Ising model on the square bilayer: how to share the energy among clusters

The infinite square bilayer consists of the integer points (x, y, z) with z = 0 or 1, with metric R² = x² + y² + z². Each site has a spin σ = ±1, and H = Σ J σᵢσⱼ − Σ h σᵢ, counting each pair once, with couplings labelled by symmetry class.

class | R² | example | pairs per site
1 | 1 | (0,0,0) to (1,0,0), Δz = 0 | 2
1′ | 1 | (0,0,0) to (0,0,1), Δz = ±1 | 1/2
2′ | 2 | (0,0,0) to (1,1,0), Δz = 0 | 2

Bound the ground-state energy per site, E₀, for (J₁, J₁′, J₂′, h) = (3, −3, 2, 8), (5, 3, 2, 22) and (3, 3, 1, 9).

With spatial averages M = ⟨σ⟩ and C = ⟨σᵢσⱼ⟩, the energy per site is E = 2J₁C₁ + (1/2)J₁′C₁′ + 2J₂′C₂′ − hM. If a cluster's energy ε averages to E over its symmetry images, then E₀ ≥ min ε. Equal shares divide each coefficient by the number of such terms in the cluster. Optimized shares, from a linear program, move weight between terms that are congruent under the lattice's symmetries. Consistent marginals also allow differences of congruent products that are not in H, which average to zero too. Every bound is checked exactly on all states. The clusters need not be nested, and a site's letter also stands for its value.

sites | cluster | terms in M, C₁, C₁′, C₂′ | states up to symmetry
4 | a (0,0,0), b (1,0,0), c (0,1,0), d (0,0,1) | 4, 2, 1, 1 | 12
8 | a (0,0,0), b (1,0,0), c (0,1,0), d (1,1,0), e (0,0,1), f (1,0,1), g (0,1,1), k (1,1,1) | 8, 8, 4, 4 | 34
10 | a (0,−1,0), b (−1,0,0), c (0,0,0), d (1,0,0), e (0,1,0), f (0,−1,1), g (−1,0,1), k (0,0,1), l (1,0,1), m (0,1,1) | 10, 8, 5, 8 | 123
12 | a (0,0,0), b (1,0,0), c (2,0,0), d (0,1,0), e (1,1,0), f (2,1,0), g (0,0,1), k (1,0,1), l (2,0,1), m (0,1,1), o (1,1,1), p (2,1,1) | 12, 14, 6, 8 | 592

The 8-site cluster can be checked by hand. The table below lists its states up to symmetry, with their sums of the terms in M, C₁, C₁′, C₂′, and their energies.
For (3, −3, 2, 8), equal shares for (M, C₁, C₁′, C₂′) are (−1, 3/4, −3/8, 1), which gives ε₁ ≥ −11/2.
For (5, 3, 2, 22), equal shares are (−11/4, 5/4, 3/8, 1), which gives ε₂ ≥ −11.
For (3, 3, 1, 9), equal shares are (−9/8, 3/4, 3/8, 1/2), which gives ε₃ ≥ −11/2.

abcdefgk | sums of its terms | 8ε₁ | 8ε₂ | 8ε₃
++++++++ | 8, 8, 4, 4 | 4 | −52 | 4
+++++++− | 6, 4, 2, 2 | −14 | −70 | −16
++++++−− | 4, 4, 0, 0 | −8 | −48 | −12
+++++−−+ | 4, 0, 0, 4 | 0 | −56 | −20
+++++−−− | 2, 4, −2, 2 | 30 | 6 | 8
++++−−−− | 0, 8, −4, 4 | 92 | 100 | 52
+++−+++− | 4, 0, 4, 0 | −44 | −76 | −24
+++−++−+ | 4, 0, 0, 0 | −32 | −88 | −36
+++−++−− | 2, 0, 2, −2 | −38 | −54 | −20
+++−+−−+ | 2, −4, −2, 2 | −18 | −74 | −40
+++−+−−− | 0, 0, 0, 0 | 0 | 0 | 0
+++−−+++ | 4, 0, 0, 0 | −32 | −88 | −36
+++−−++− | 2, −4, 2, 2 | −30 | −62 | −28
+++−−+−+ | 2, 0, −2, −2 | −26 | −66 | −32
+++−−+−− | 0, 0, 0, 0 | 0 | 0 | 0
+++−−−−+ | 0, 0, −4, 0 | 12 | −12 | −12
+++−−−−− | −2, 4, −2, 2 | 62 | 94 | 44
++−−++−− | 0, 0, 4, −4 | −44 | −20 | −4
++−−+−+− | 0, 0, 0, −4 | −32 | −32 | −16
++−−+−−+ | 0, −4, 0, 0 | −24 | −40 | −24
++−−+−−− | −2, 0, 2, −2 | −6 | 34 | 16
++−−−−++ | 0, 0, −4, −4 | −20 | −44 | −28
++−−−−+− | −2, 0, −2, −2 | 6 | 22 | 4
++−−−−−− | −4, 4, 0, 0 | 56 | 128 | 60
+−−++−−+ | 0, −8, 4, 4 | −28 | −36 | −20
+−−++−−− | −2, −4, 2, 2 | 2 | 26 | 8
+−−+−++− | 0, −8, −4, 4 | −4 | −60 | −44
+−−+−+−− | −2, −4, −2, 2 | 14 | 14 | −4
+−−+−−−− | −4, 0, 0, 4 | 64 | 120 | 52
+−−−+−−− | −4, 0, 4, 0 | 20 | 100 | 48
+−−−−+−− | −4, 0, 0, 0 | 32 | 88 | 36
+−−−−−−+ | −4, 0, 0, 0 | 32 | 88 | 36
+−−−−−−− | −6, 4, 2, 2 | 82 | 194 | 92
−−−−−−−− | −8, 8, 4, 4 | 132 | 300 | 148

For (3, −3, 2, 8), take σ = −1 only where y ≡ 0 mod 2 (4-site cell). Its moments (M, C₁, C₁′, C₂′) are (0, 0, 1, −1), so E₀ ≤ −11/2. The table gives a lowest state of each cluster under equal shares, and its lower bounds. Gaps, in brackets, are relative to the ordering energy (a uniformly random configuration’s energy minus this one’s), 11/2. Consistent marginals gain nothing over optimized shares on these clusters. An entry “same” repeats the bound to its left.

sites | lowest state | equal | optimized
4 | ++−+ | −19/2 (73%) | −15/2 (36%)
8 | +++−+++− | −11/2 | same
10 | ++−++++−++ | −83/10 (51%) | −15/2 (36%)
12 | +−++−++−++−+ | −379/42 (64%) | −11/2

So E₀ = −11/2. On 4 sites equal shares pick ++−+, which, averaged over the cluster's symmetries, gives ⟨b⟩ = 0 but ⟨d⟩ = 1, although these are congruent.

For (5, 3, 2, 22), take σ = −1 only at (0,0,0), (0,1,1), with periods (2,0,0), (0,2,0) (8-site cell). Its moments are (1/2, 0, 0, 0), so E₀ ≤ −11. Gaps, in brackets, are relative to the ordering energy, 11. Consistent marginals gain nothing over optimized shares on these clusters.

sites | lowest state | equal | optimized
4 | −+++ | −37/2 (68%) | −25/2 (14%)
8 | +++−++−+ | −11 | same
10 | ++−++++−++ | −177/10 (61%) | −25/2 (14%)
12 | ++++−++−++++ | −535/42 (16%) | −11

So E₀ = −11. On 4 sites equal shares pick −+++, which gives ⟨a⟩ = −1 but ⟨d⟩ = 1.

For (3, 3, 1, 9), take σ = −1 only where x + y + z ≡ 0 mod 2 (4-site cell). Its moments are (0, −1, −1, 1), so E₀ ≤ −11/2. Gaps, in brackets, are relative to the ordering energy, 11/2. Consistent marginals gain nothing over optimized shares on these clusters.

sites | lowest state | equal | optimized
4 | −+++ | −10 (82%) | −37/6 (12%)
8 | +−−+−++− | −11/2 | same
10 | ++−++++−++ | −79/10 (44%) | −37/6 (12%)
12 | +−+−+−−+−+−+ | −11/2 | same

So E₀ = −11/2.

The linear programs for the two largest clusters took 0.05 s on 10 sites and 0.3 s on 12 sites.